Ground-state bootstrap of a soft mode with three components

On the whole of ℝ³, with ħ = 1, H = ½(p_x² + p_y² + p_z²) + V and
  V = −(x² + y² + z²) + (x² + y² + z²)² − (x²y² + x²z² + y²z²) − xy.
Bound the ground energy E₀ on both sides.

Bounds, including derived ones, are rounded outwards (lower ones down, upper ones up). Widths and growth factors come from the printed numbers, and keep two significant digits.

Expanded, V = x⁴ + x²y² + x²z² + y⁴ + y²z² + z⁴ − x² − xy − y² − z². The ground state is invariant under z → −z, (x, y) → (−x, −y) and (x, y) → (y, x). The partial derivatives of V are
  V_x = 4x³ + 2xy² + 2xz² − 2x − y
  V_y = 2x²y + 4y³ + 2yz² − x − 2y
  V_z = 2x²z + 2y²z + 4z³ − 2z
Stationarity, ⟨[H, O]⟩ = 0, gives
  O = xp_x: ⟨p_x²⟩ = 4⟨x⁴⟩ + 2⟨x²y²⟩ + 2⟨x²z²⟩ − 2⟨x²⟩ − ⟨xy⟩
  O = zp_z: ⟨p_z²⟩ = 2⟨x²z²⟩ + 2⟨y²z²⟩ + 4⟨z⁴⟩ − 2⟨z²⟩
So E₀ = ⟨ε⟩, with ε = 3x⁴ + 3x²y² + 3x²z² + 3y⁴ + 3y²z² + 3z⁴ − 2x² − 2xy − 2y² − 2z².

Every state has ⟨O†O⟩ ≥ 0, and the ground state also has ⟨O†[H, O]⟩ ≥ 0, as O cannot lower its energy. For O = ∂_x + W, with a polynomial W, these are ⟨P⟩ ≥ 0 and ⟨N⟩ ≥ 0, where
  P = xV_x + W² − W_x, N = ½V_xx − 2WV_x + 0.5|∇W|², and likewise in the other variables.

From below:
  O = ∂_x + 1.2x − 0.4y: P₁ = 4x⁴ + 2x²y² + 2x²z² − 0.56x² − 1.96xy + 0.16y² − 1.2
  O = ∂_y − 0.4x + 1.2y: P₂ = 2x²y² + 4y⁴ + 2y²z² + 0.16x² − 1.96xy − 0.56y² − 1.2
  O = ∂_z + 1.2z: P₃ = 2x²z² + 2y²z² + 4z⁴ − 0.56z² − 1.2
  ε − 0.5P₁ − 0.5P₂ − 0.5P₃ = x⁴ + x²y² + x²z² + y⁴ + y²z² + z⁴ − 1.8x² − 0.04xy − 1.8y² − 1.72z² + 1.8
This equals 0.57 + vᵀGv, where the positive pivots of G's Gaussian elimination show that it is a sum of squares:
  v = (z², y², xy, x², 1), G = [1, 0.5, 0, 0.5, −0.86; 0.5, 1, 0, 0.47, −0.9; 0, 0, 0.06, 0, −0.02; 0.5, 0.47, 0, 1, −0.9; −0.86, −0.9, −0.02, −0.9, 1.23], pivots ≈ 1.0, 0.75, 0.060, 0.69, 0.028
Hence E₀ ≥ 0.57.

From above:
  O = ∂_x + 2.6x − 0.2y: N₄ = −20.8x⁴ + 1.6x³y − 10.4x²y² − 10.4x²z² + 0.8xy³ + 0.8xyz² + 16.4x² + 4.4xy + 0.6y² + z² + 2.4
  O = ∂_y − 0.2x + 2.6y: N₅ = 0.8x³y − 10.4x²y² + 1.6xy³ + 0.8xyz² − 20.8y⁴ − 10.4y²z² + 0.6x² + 4.4xy + 16.4y² + z² + 2.4
  O = ∂_z + 2.6z: N₆ = −10.4x²z² − 10.4y²z² − 20.8z⁴ + x² + y² + 16.4z² + 2.38
  −ε − 0.17N₄ − 0.17N₅ − 0.17N₆ = 0.536x⁴ − 0.408x³y + 0.536x²y² + 0.536x²z² − 0.408xy³ − 0.272xyz² + 0.536y⁴ + 0.536y²z² + 0.536z⁴ − 1.06x² + 0.504xy − 1.06y² − 1.128z² − 1.2206
This equals −2.15 + vᵀGv:
  v = (z², y², xy, x², 1), G = [0.536, 0.268, −0.136, 0.268, −0.564; 0.268, 0.536, −0.204, 0.18, −0.53; −0.136, −0.204, 0.176, −0.204, 0.252; 0.268, 0.18, −0.204, 0.536, −0.53; −0.564, −0.53, 0.252, −0.53, 0.9294], pivots ≈ 0.54, 0.40, 0.095, 0.24, 0.032
Hence E₀ ≤ 2.15.

Give weight 1 to x, y and z and weight 2 to each momentum. Both conditions, for all O up to a total weight, and stationarity, for products of two such O, form a semidefinite program in the moments. Its least and greatest ⟨H⟩ bound E₀, and its duals are checked exactly. The width between the bounds is relative to the zero-point energy, E₀ − min V ≈ 2.08.

constraints | free moments | lower | upper | width | seconds
⟨V⟩ with position moments only | 9 | −0.7501 | none | — | 0.05
weight 2, without ⟨O†[H, O]⟩ ≥ 0 | 9 | 0.61 | none | — | 0.06
weight 2 (13 operators) | 9 | 0.61 | 2.07 | 0.70 | 0.1
weight 3 (32 operators) | 22 | 1.320 | 1.50 | 0.087 | 0.2
weight 4 (71 operators) | 43 | 1.33303 | 1.3375 | 0.0021 | 0.6
weight 5 (140 operators) | 81 | 1.33313922 | 1.333152 | 6.1×10⁻⁶ | 3
weight 6 (259 operators) | 137 | 1.33313962 | 1.33313975 | 6.3×10⁻⁸ | 17

Trial states give E₀ ≤ 1.373 (Hartree product) and E₀ ≤ 1.33313965 (24 oscillator states a variable). The bootstrap's upper bound passes the first at weight 4.

With constraints left out at weight 4, each bound's distance from the opposite end of the best interval, [1.33313962, 1.33313965], grows by the factor in brackets:

restriction | lower | upper
momenta appear in no product | 1.306 (×250) | 2.05 (×160)
no O above weight 2 mixes three variables | 1.33301 (×1.2) | 1.3379 (×1.1)
⟨O†O⟩ only without momenta | 0.85 (×4400) | 1.53 (×45)
⟨O†[H, O]⟩ ≥ 0 only to weight 3, stationarity kept | 1.320 (×120) | 1.50 (×38)
⟨O†O⟩ only to weight 3 | 1.323 (×92) | 1.390 (×13)

The same constraints bound other means. The further columns are uncertified.

mean of | certified at weight 4 | a loose optimum at weight 2, without ⟨O†[H, O]⟩ ≥ 0 | Hartree product state
x² | [0.3276, 0.3299] | 0.4692 | 0.32
z² | [0.3149, 0.3175] | 0.41 | 0.32
xy | [0.0581, 0.0608] | 0.16 | 0 within 10⁻⁴
y²z² | [0.0967, 0.0983] | 0.19 | 0.100
x⁴ | [0.2827, 0.2849] | 0.2201 | 0.26
p_x² | [0.8222, 0.8250] | 0.60 | 0.82

The loose optimum has ⟨x⁴⟩/⟨x²⟩² = 1.00, as if |x| took a single value, while the true ratio is in [2.597, 2.655]. The covariance of x and y is in [0.0581, 0.0608], so they are correlated. O = x + y − 0.09x³ − 0.08x²y − 0.08xy² − 0.04xz² − 0.09y³ − 0.04yz² has zero mean, ⟨O[H, O]⟩ ≤ 0.7656 and ⟨O²⟩ ≥ 0.601, so E₁ − E₀ ≤ 1.274 (diagonalization gives 1.258).